A wire network of seven cells at flux 1/4 per square

· 1 2 3
4 2 2 ·
5 6 7 7

Equal digits mark the unit squares of one cell, and thin wires follow the cells' outlines. With f = 1/4 flux quanta per square, bound the lowest eigenvalue λ of (−i d/ds − a)², where a is the vector potential along a wire and junctions are Kirchhoff. In a superconductor, λ sets the Little–Parks shift of Tc.

Bounds are rounded outwards (lower ones down, upper ones up). Percentages come from the printed bounds.

From the picture's lower left corner, the junctions are at A(2, 3), B(3, 3), C(1, 2), D(3, 2), E(0, 1), F(1, 1), G(2, 1), H(3, 1), I(1, 0), J(2, 0). A ring of length P whose flux is δ from an integer costs at least (2πδ/P)². Share out each wire's kinetic energy among rings:

cells enclosed | wires | P | flux | level | share | share×level ≥
1 | AC AC′ | 4 | 1/4 | π²/64 | 1/2 | 0.0771
3 | BD BD′ | 4 | 1/4 | π²/64 | 1/2 | 0.0771
7 | GH GJ HJ | 6 | 1/2 | π²/36 | 1/2 | 0.1370
4, 5 | CE CF EI FI | 6 | 1/2 | π²/36 | 1/2 | 0.1370
5, 6 | EF EI FG GJ IJ | 6 | 1/2 | π²/36 | 1/2 | 0.1370
2, 6, 7 | AB AC BD CF DH FI HJ IJ | 12 | 3/2 | π²/144 | 1/2 | 0.0342
1, 2, 3, 4 | AB AC′ BD′ CE DH EF FG GH | 12 | 3/2 | π²/144 | 1/2 | 0.0342

No wire's shares may exceed 1 in all, and each wire collects share×level from every ring through it. The phase θ is for later.

wire | cells beside it | ℓ | θ = 2πf∫x dy | share used | cost per probability
AB | 2 | 1 | 0 | 1 | 0.0342 + 0.0342 = 0.0684
AC | 1, 2 | 2 | −π | 1 | 0.0771 + 0.0342 = 0.1113
AC′ | 1 | 2 | −π/2 | 1 | 0.0771 + 0.0342 = 0.1113
BD | 2, 3 | 1 | −3π/2 | 1 | 0.0771 + 0.0342 = 0.1113
BD′ | 3 | 3 | −2π | 1 | 0.0771 + 0.0342 = 0.1113
CE | 4 | 2 | 0 | 1 | 0.1370 + 0.0342 = 0.1712
CF | 2, 4 | 1 | −π/2 | 1 | 0.1370 + 0.0342 = 0.1712
DH | 2 | 1 | −3π/2 | 1 | 0.0342 + 0.0342 = 0.0684
EF | 4, 5 | 1 | 0 | 1 | 0.1370 + 0.0342 = 0.1712
EI | 5 | 2 | 0 | 1 | 0.1370 + 0.1370 = 0.2740
FG | 2, 6 | 1 | 0 | 1 | 0.1370 + 0.0342 = 0.1712
FI | 5, 6 | 1 | −π/2 | 1 | 0.1370 + 0.0342 = 0.1712
GH | 2, 7 | 1 | 0 | 1 | 0.1370 + 0.0342 = 0.1712
GJ | 6, 7 | 1 | −π | 1 | 0.1370 + 0.1370 = 0.2740
HJ | 7 | 4 | −2π | 1 | 0.1370 + 0.0342 = 0.1712
IJ | 6 | 1 | 0 | 1 | 0.1370 + 0.0342 = 0.1712

The cheapest wire bounds the whole, so λ ≥ 0.0684, set by AB and DH. From above, London's trial state has constant modulus. If its phase winds (0, 1, 0, 0, 0, 0, 1) times around the cells, its loop currents 2πj obey Kirchhoff's equations, with lengths as resistances and winding − flux as the source:

4j₁ − 2j₂ = −1/4
−2j₁ + 8j₂ − j₃ − j₄ − j₆ − j₇ = 1 − 3/4
−j₂ + 4j₃ = −1/4
−j₂ + 4j₄ − j₅ = −1/4
−j₄ + 4j₅ − j₆ = −1/4
−j₂ − j₅ + 4j₆ − j₇ = −1/4
−j₂ − j₆ + 6j₇ = 1 − 1/2

Thus j ≈ (−0.0645, −0.0041, −0.0635, −0.0892, −0.1027, −0.0715, 0.0707), and Σj×(right side) ≈ 0.1322. Times 4π², over the total length 25, this gives λ ≤ 0.2088. The windings (0, 1, 0, 0, 0, 0, 0) give the next-lowest value, 0.2744.

Solving on each wire gives an exact count. The levels below k² number Σ⌊kℓ/π⌋ plus the negative pivots of the Hermitian matrix with diagonal Σ cot kℓ and off-diagonals −Σexp(iθ)/sin kℓ.

Here every kℓ is below π, so only the pivots count.

k | pivots, A to J | count
0.4192 | 4.04, 3.32, 3.64, 2.42, 3.50, 5.15, 5.56, 0.303, 1.50, 0.015 | 0
0.4193 | 4.04, 3.32, 3.64, 2.42, 3.50, 5.15, 5.56, 0.300, 1.48, −0.040 | 1

The count gives 0.175728 ≤ λ ≤ 0.175813. The rings reach 39% of that upper bound, and London's exceeds it by 19%.

The three methods at this and other fields:

flux f | rings' bound, best shares | λ | London's bound | windings
1/20 | 0.0155 | 0.0268 to 0.0269 | 0.0271 | (0, 0, 0, 0, 0, 0, 0)
1/10 | 0.0429 | 0.0945 to 0.0946 | 0.109 | (0, 0, 0, 0, 0, 0, 0)
1/5 | 0.0644 | 0.138 to 0.139 | 0.165 | (0, 1, 0, 0, 0, 0, 0)
1/4 | 0.0685 | 0.175728 to 0.175813 | 0.209 | (0, 1, 0, 0, 0, 0, 1)
3/10 | 0.0824 | 0.209 to 0.210 | 0.278 | (0, 1, 0, 0, 0, 0, 1)
2/5 | 0.0535 | 0.205 to 0.206 | 0.370 | (0, 2, 0, 0, 1, 0, 1)
1/2 | 0.0951 | 0.188 to 0.189 | 0.430 | (0, 2, 0, 0, 1, 0, 1)